A characteristic polynomial for two electrons on a square

The bonds ⟨ij⟩ are 1–2, 1–4, 2–3, 3–4. An up and a down electron hop with amplitude −t, and have energy U on the same site and V on bonded sites. Enclose the lowest eigenvalue E₀ for
  (a) t = 3; U = 2; V = 0
  (b) t = 1; U = 12; V = 1
  (c) t = 1; U = 3; V = 0
  (d) t = 3; U = 2; V = 3

Bounds are rounded outwards (lower ones down, upper ones up). Percentages come from the rounded numbers as printed.

(a) Let ψ depend on the particles' sites, in the order named. No off-diagonal element is positive, so by Perron–Frobenius some ground state is nonnegative and has every symmetry. Up to the site permutations (1 2 3 4) and (1 3), and exchanging the electrons, the amplitudes (with their weights) are ψ₁ on [1,1] (4), ψ₂ on [1,2] (8), ψ₃ on [1,3] (4). The weight w counts the configurations that share an amplitude. H is symmetric for the squared norm Σ wψ², and ⟨H⟩ = Σ wψ(Hψ)/Σ wψ². On the amplitudes, H acts as
  (Hψ)₁ = 2ψ₁ − 12ψ₂
  (Hψ)₂ = −6ψ₁ − 6ψ₃
  (Hψ)₃ = −12ψ₂
The sums of the principal minors, size by size, are 2; −72 − 72 = −144; −144. So q(x) = det(x − H) = x³ − 2x² − 144x + 144.

Expand about a whole number just below the spectrum: q(−12 + u) = u³ − 38u² + 336u − 144. The roots u are real because H is Hermitian, and positive because the signs alternate. With cₖ the coefficient of uᵏ, Σ 1/u = −c₁/c₀ and Σ 1/u² = (c₁² − 2c₀c₂)/c₀², and each sum exceeds the term of the lowest root. Σ 1/u = 7/3 gives E₀ ≥ −11.5715 (Newton's step), and Σ 1/u² = (336² − 2·144·38)/144² gives E₀ ≥ −12 + 144/√101952 ≥ −11.5491. The quotient of the sums is a weighted mean of the roots, so E₀ ≤ −12 + 336·144/101952 ≤ −11.5254. The trial state ψ = (5, 6, 6) has Hψ = (−62, −66, −72) and ⟨H⟩ = (−1240 − 3168 − 1728)/(100 + 288 + 144) = −1534/133 ≤ −11.5338.

Hence −11.5491 ≤ E₀ ≤ −11.5338, a gap of 0.13% of the trial energy's depth below the best unsymmetrized configuration (at 0). Numerically (uncertified) E₀ ≈ −11.5487, so the upper bound has 97% of the slack.

(b) Now
  (Hψ)₁ = 12ψ₁ − 4ψ₂
  (Hψ)₂ = −2ψ₁ + ψ₂ − 2ψ₃
  (Hψ)₃ = −4ψ₂
The minors add to 12 + 1 = 13; 4 − 8 = −4; −96. So q(x) = x³ − 13x² − 4x + 96.

Now q(−3 + u) = u³ − 22u² + 101u − 36. Σ 1/u = 101/36 gives E₀ ≥ −2.6436, and Σ 1/u² = (101² − 2·36·22)/36² gives E₀ ≥ −3 + 36/√8617 ≥ −2.6122. Their quotient gives E₀ ≤ −3 + 101·36/8617 ≤ −2.5780. The trial state ψ = (1, 4, 6) has Hψ = (−4, −10, −16) and ⟨H⟩ = (−16 − 320 − 384)/(4 + 128 + 144) = −60/23 ≤ −2.6086.

Hence −2.6122 ≤ E₀ ≤ −2.6086, a gap of 0.14% of the trial energy's depth below the best unsymmetrized configuration (at 0). Numerically E₀ ≈ −2.61122, so the upper bound has 73% of the slack.

(c) Now
  (Hψ)₁ = 3ψ₁ − 4ψ₂
  (Hψ)₂ = −2ψ₁ − 2ψ₃
  (Hψ)₃ = −4ψ₂
The minors add to 3; −8 − 8 = −16; −24. So q(x) = x³ − 3x² − 16x + 24.

Now q(−4 + u) = u³ − 15u² + 56u − 24. Σ 1/u = 7/3 gives E₀ ≥ −3.5715, and Σ 1/u² = (56² − 2·24·15)/24² gives E₀ ≥ −4 + 24/√2416 ≥ −3.5118. Their quotient gives E₀ ≤ −4 + 56·24/2416 ≤ −3.4437. The trial state ψ = (3, 5, 6) has Hψ = (−11, −18, −20) and ⟨H⟩ = (−132 − 720 − 480)/(36 + 200 + 144) = −333/95 ≤ −3.5052.

Hence −3.5118 ≤ E₀ ≤ −3.5052, a gap of 0.19% of the trial energy's depth below the best unsymmetrized configuration (at 0). Numerically E₀ ≈ −3.50896, so the upper bound has 57% of the slack.

(d) Now
  (Hψ)₁ = 2ψ₁ − 12ψ₂
  (Hψ)₂ = −6ψ₁ + 3ψ₂ − 6ψ₃
  (Hψ)₃ = −12ψ₂
The minors add to 2 + 3 = 5; −66 − 72 = −138; −144. So q(x) = x³ − 5x² − 138x + 144.

Now q(−11 + u) = u³ − 38u² + 335u − 274. Σ 1/u = 335/274 gives E₀ ≥ −10.1821, and Σ 1/u² = (335² − 2·274·38)/274² gives E₀ ≥ −11 + 274/√91401 ≥ −10.0937. Their quotient gives E₀ ≤ −11 + 335·274/91401 ≤ −9.9957. The trial state ψ = (4, 4, 5) has Hψ = (−40, −42, −48) and ⟨H⟩ = (−640 − 1344 − 960)/(64 + 128 + 100) = −736/73 ≤ −10.0821.

Hence −10.0937 ≤ E₀ ≤ −10.0821, a gap of 0.12% of the trial energy's depth below the best unsymmetrized configuration (at 0). Numerically E₀ ≈ −10.0905, so the upper bound has 72% of the slack.